Local energies of a spin-½ Heisenberg strip with one site, two triangles and two squares per cell

Each site n ∈ ℤ has a spin Sₙ of length ½ (ħ = 1), and

H = Σₙ [Sₙ·Sₙ₊₁ − Sₙ·Sₙ₊₂ − Sₙ·Sₙ₊₄].

Bound the ground-state energy per site, e, by Barta's inequality with Jastrow functions.

Bounds are rounded outwards (lower ones down, upper ones and ⟨H⟩ up), but a fraction's decimal after ≈ is rounded to the nearest. Gaps come from the printed bounds.

Turning S₁, S₃, … by π about z leaves no positive off-diagonal element. The ground state is then nonnegative, so for any ψ > 0, e is an average of the local energy Hψ/ψ per site over configurations, and at least its minimum.

For ψ = 1 the local energy is −0.25 on the repeated pattern ↑, −1.25 on ↑↓, −11/12 on ↑↑↓ and −0.75 on ↑↑↑↓, and a search of all patterns finds nothing lower than −1.25.

For ψ = Πₙ u^(2 SᶻₙSᶻₙ₊₁), lowering Sᶻₙ and raising Sᶻₙ₊₁ multiplies ψ by u^(−2Sᶻₙ₋₁ + 2Sᶻₙ₊₂); lowering Sᶻₙ and raising Sᶻₙ₊₂, by u^(−2Sᶻₙ₋₁ + 2Sᶻₙ₊₃); lowering Sᶻₙ and raising Sᶻₙ₊₄, by u^(−2Sᶻₙ₋₁ − 2Sᶻₙ₊₁ + 2Sᶻₙ₊₃ + 2Sᶻₙ₊₅) (with the values before the move).

pattern | local energy | at u = 4/5
↑ | −0.25 | −0.2500
↑↓ | −0.75 − 0.5u² | −1.0700
↑↑↓ | −0.25 − (2/3)u² | −0.6767
↑↑↑↓ | −0.75 | −0.7500
↑↑↓↓ | −0.5 − 0.25u⁻² | −0.8906
↑↑↑↑↓↓↓↓ | 0.125 − 0.25u⁻⁴ − 0.375u⁻² | −1.0713

Each piece of the local energy depends on at most seven consecutive spins, so a configuration is a path through overlapping words, and the lowest is a cycle. The table shows a few, including the lowest from a search of them all, the pattern ↑↑↑↑↓↓↓↓, so e ≥ −1097/1024 ≈ −1.0713.

For ψ = Πₙ u^(2 SᶻₙSᶻₙ₊₁) v^(2 SᶻₙSᶻₙ₊₂), lowering Sᶻₙ and raising Sᶻₙ₊₁ multiplies ψ by u^(−2Sᶻₙ₋₁ + 2Sᶻₙ₊₂) v^(−2Sᶻₙ₋₂ + 2Sᶻₙ₋₁ − 2Sᶻₙ₊₂ + 2Sᶻₙ₊₃); lowering Sᶻₙ and raising Sᶻₙ₊₂, by u^(−2Sᶻₙ₋₁ + 2Sᶻₙ₊₃) v^(−2Sᶻₙ₋₂ + 2Sᶻₙ₊₄); lowering Sᶻₙ and raising Sᶻₙ₊₄, by u^(−2Sᶻₙ₋₁ − 2Sᶻₙ₊₁ + 2Sᶻₙ₊₃ + 2Sᶻₙ₊₅) v^(−2Sᶻₙ₋₂ + 2Sᶻₙ₊₆).

pattern | local energy | at u = 5/6, v = 17/16
↑ | −0.25 | −0.2500
↑↓ | −0.75 − 0.5u²v⁻⁴ | −1.0225
↑↑↓ | 1/12 − (1/3)(v² + u² + u²v²) | −0.7858
↑↑↑↓ | −0.5 − 0.25v² | −0.7822
↑↑↓↓ | −0.25u⁻²v⁴ − 0.5v² | −1.02325
↑↑↑↓↓↓ | 0.25 − 0.5u⁻² − (1/3)u⁻²v² | −1.0119

With words of nine spins, the search finds no cycle below the pattern ↑↑↓↓, so e ≥ −1.0233.

A matrix-product state of bond dimension 32 gives e ≤ −0.845. Each row below optimizes one factor for every product of z components of its type and of even degree. The factors printed above were simplified, so a row of the same type can do better. A gap is the distance to −0.845 as a fraction of |e| ≈ 0.845.

products | factors | e ≥ | gap | some lowest patterns | ⟨H⟩ in ψ | time
pairs, distance ≤ 1 | 1 | −1.071 | 27% | ↑↓, ↑↑↑↑↓↓↓↓ | −0.810 | 0.01 s
pairs, distance ≤ 2 | 2 | −1.022 | 21% | ↑↓, ↑↑↓↓, ↑↑↑↓↓↓ | −0.805 | 0.01 s
pairs, distance ≤ 3 | 3 | −0.988 | 17% | ↑↓, ↑↑↓↓, ↑↑↑↑↓↓↓↓↓ | −0.816 | 0.03 s
pairs, distance ≤ 4 | 4 | −0.970 | 15% | ↑↓, ↑↑↓↑↓↓, ↑↑↓↓↑↓ | −0.810 | 0.1 s
pairs, distance ≤ 5 | 5 | −0.927 | 9.7% | ↑↓, ↑↑↓↓, ↑↑↑↑↓↓↓↓ | −0.825 | 0.6 s
degree ≤ 4, distance ≤ 4 | 8 | −0.956 | 13% | ↑↓, ↑↑↑↓↓↓, ↑↑↓↓↑↓ | −0.817 | 0.2 s
degree ≤ 4, distance ≤ 5 | 15 | −0.914 | 8.2% | ↑↓, ↑↑↑↑↑↓↓↓↓↓, ↑↑↑↓↑↓↓↓↑↓ | −0.827 | 2 s

So local energies and that state give −0.914 ≤ e ≤ −0.845. The lower bound comes from the optimized factors of the row “degree ≤ 4, distance ≤ 5”, by a separate certificate that is not printed. For comparison, locally translation-invariant density matrices on nine spins give e ≥ −0.883 (0.5 s), a gap of 0.038, which is 1.8 times narrower than the 0.069 of local energies. Altogether, with those density matrices, −0.883 ≤ e ≤ −0.845.